Conserved strings in an Ising–XXZ model on a square

Each site has a spin ½ with Pauli matrices X, Y, Z, and a string is a product of these. Find the lowest eigenvalue E₀, and the next, of
  (a) H = −Z₁Z₂ − Z₁Z₄ − Z₂Z₃ − Z₃Z₄ + 2X₁X₄ + 2Y₁Y₄ + 2X₂X₃ + 2Y₂Y₃
  (b) H = −3Z₁Z₂ − 3Z₁Z₄ + Z₂Z₃ + Z₃Z₄ + X₂X₃ + Y₂Y₃ + X₁X₄ + Y₁Y₄
  (c) H = −4Z₁Z₂ − 4Z₁Z₄ − 4Z₂Z₃ − 4Z₃Z₄ + X₂X₃ + Y₂Y₃ + X₁X₄ + Y₁Y₄
  (d) H = Z₁Z₂ + Z₁Z₄ + Z₂Z₃ + Z₃Z₄ + X₂X₃ + Y₂Y₃ + X₁X₄ + Y₁Y₄

Lower bounds are rounded down. Percentages come from the rounded numbers as printed.

(a) A sum Σ aP of mutually anticommuting strings squares to Σ a², so it is at least −√(Σ a²). Splitting the terms into such groups,
  −Z₁Z₂ + 2X₂X₃ ≥ −√(1 + 4) = −√5
  −Z₃Z₄ + 2Y₁Y₄ ≥ −√(1 + 4) = −√5
  −Z₂Z₃ + 2Y₂Y₃ + 2X₁X₄ − Z₁Z₄ ≥ −6 (term by term)
and E₀ ≥ −6 − 2√5 ≥ −10.4722.

The independent strings q₁ = Z₂Z₃, q₂ = Z₁Z₄ and q₃ = X₁X₂X₃X₄ commute with each other and with every term, so each can be set to ±1. Since Z₃Z₄ = q₁q₂·Z₁Z₂, Y₁Y₄ = −q₂·X₁X₄, X₂X₃ = q₃·X₁X₄, Y₂Y₃ = −q₁q₃·X₁X₄, Z₁Z₄ = q₂, Z₂Z₃ = q₁,
  H = −q₂ − q₁ + (−1 − q₁q₂)Z₁Z₂ + (2 − 2q₂ + 2q₃ − 2q₁q₃)X₁X₄.
Here Z₁Z₂ and X₁X₄ anticommute. In a sector their sum is traceless, and gives a square root with either sign.

Each row is a sector. Its lowest level is the constant, if any, minus the length of each vector of coefficients.
q₁ q₂ q₃ | constant | coefficients of Z₁Z₂, X₁X₄ | lowest level
+ + + | −2 | (−2, 0) | −4
+ + − | −2 | (−2, 0) | −4
+ − + | 0 | (0, 4) | −4
+ − − | 0 | (0, 4) | −4
− + + | 0 | (0, 4) | −4
− + − | 0 | (0, −4) | −4
− − + | 2 | (−2, 8) | 2 − 2√17 ≈ −6.246
− − − | 2 | (−2, 0) | 0

Each choice of the q's and of the roots' signs holds one state. So E₀ = 2 − 2√17 ≈ −6.2462, with one state. The next level is −4, and the gap is −6 + 2√17 ≈ 2.2462. The first bound was 68% too low.

(b) Grouping the terms,
  −3Z₁Z₂ + X₂X₃ ≥ −√(9 + 1) = −√10
  Z₃Z₄ + Y₁Y₄ ≥ −√(1 + 1) = −√2
  Z₂Z₃ + Y₂Y₃ + X₁X₄ − 3Z₁Z₄ ≥ −6 (term by term)
and E₀ ≥ −6 − √2 − √10 ≥ −10.5765.

Since Z₃Z₄ = q₁q₂·Z₁Z₂, Y₂Y₃ = −q₁·X₂X₃, X₁X₄ = q₃·X₂X₃, Y₁Y₄ = −q₂q₃·X₂X₃, Z₁Z₄ = q₂, Z₂Z₃ = q₁,
  H = −3q₂ + q₁ + (−3 + q₁q₂)Z₁Z₂ + (1 − q₁ + q₃ − q₂q₃)X₂X₃.
Here Z₁Z₂ and X₂X₃ anticommute. In a sector their sum is traceless, and gives a square root with either sign.

q₁ q₂ q₃ | constant | coefficients of Z₁Z₂, X₂X₃ | lowest level
+ + + | −2 | (−2, 0) | −4
+ + − | −2 | (−2, 0) | −4
+ − + | 4 | (−4, 2) | 4 − 2√5 ≈ −0.472
+ − − | 4 | (−4, −2) | 4 − 2√5 ≈ −0.472
− + + | −4 | (−4, 2) | −4 − 2√5 ≈ −8.472
− + − | −4 | (−4, 2) | −4 − 2√5 ≈ −8.472
− − + | 2 | (−2, 4) | 2 − 2√5 ≈ −2.472
− − − | 2 | (−2, 0) | 0

Each choice of the q's and of the roots' signs holds one state. So E₀ = −4 − 2√5 ≈ −8.4721, with two states. The next level is −4, and the gap is 2√5 ≈ 4.4721. The first bound was 25% too low.

(c) Grouping the terms,
  −4Z₁Z₂ + X₂X₃ ≥ −√(16 + 1) = −√17
  −4Z₃Z₄ + Y₁Y₄ ≥ −√(16 + 1) = −√17
  −4Z₂Z₃ + Y₂Y₃ + X₁X₄ − 4Z₁Z₄ ≥ −10 (term by term)
and E₀ ≥ −10 − 2√17 ≥ −18.2463.

As before,
  H = −4q₂ − 4q₁ + (−4 − 4q₁q₂)Z₁Z₂ + (1 − q₁ + q₃ − q₂q₃)X₂X₃.

q₁ q₂ q₃ | constant | coefficients of Z₁Z₂, X₂X₃ | lowest level
+ + + | −8 | (−8, 0) | −16
+ + − | −8 | (−8, 0) | −16
+ − + | 0 | (0, 2) | −2
+ − − | 0 | (0, −2) | −2
− + + | 0 | (0, 2) | −2
− + − | 0 | (0, 2) | −2
− − + | 8 | (−8, 4) | 8 − 4√5 ≈ −0.944
− − − | 8 | (−8, 0) | 0

Each choice of the q's and of the roots' signs holds one state. So E₀ = −16, with two states. The next level is −2, and the gap is 14. The first bound was 14% too low.

(d) Grouping the terms,
  Z₁Z₂ + X₂X₃ ≥ −√(1 + 1) = −√2
  Z₃Z₄ + Y₁Y₄ ≥ −√(1 + 1) = −√2
  Z₂Z₃ + Y₂Y₃ + X₁X₄ + Z₁Z₄ ≥ −4 (term by term)
and E₀ ≥ −4 − 2√2 ≥ −6.8285.

As before,
  H = q₂ + q₁ + (1 + q₁q₂)Z₁Z₂ + (1 − q₁ + q₃ − q₂q₃)X₂X₃.

q₁ q₂ q₃ | constant | coefficients of Z₁Z₂, X₂X₃ | lowest level
+ + + | 2 | (2, 0) | 0
+ + − | 2 | (2, 0) | 0
+ − + | 0 | (0, 2) | −2
+ − − | 0 | (0, −2) | −2
− + + | 0 | (0, 2) | −2
− + − | 0 | (0, 2) | −2
− − + | −2 | (2, 4) | −2 − 2√5 ≈ −6.472
− − − | −2 | (2, 0) | −4

Each choice of the q's and of the roots' signs holds one state. So E₀ = −2 − 2√5 ≈ −6.4721, with one state. The next level is −4, and the gap is −2 + 2√5 ≈ 2.4721. The first bound was 5.5% too low.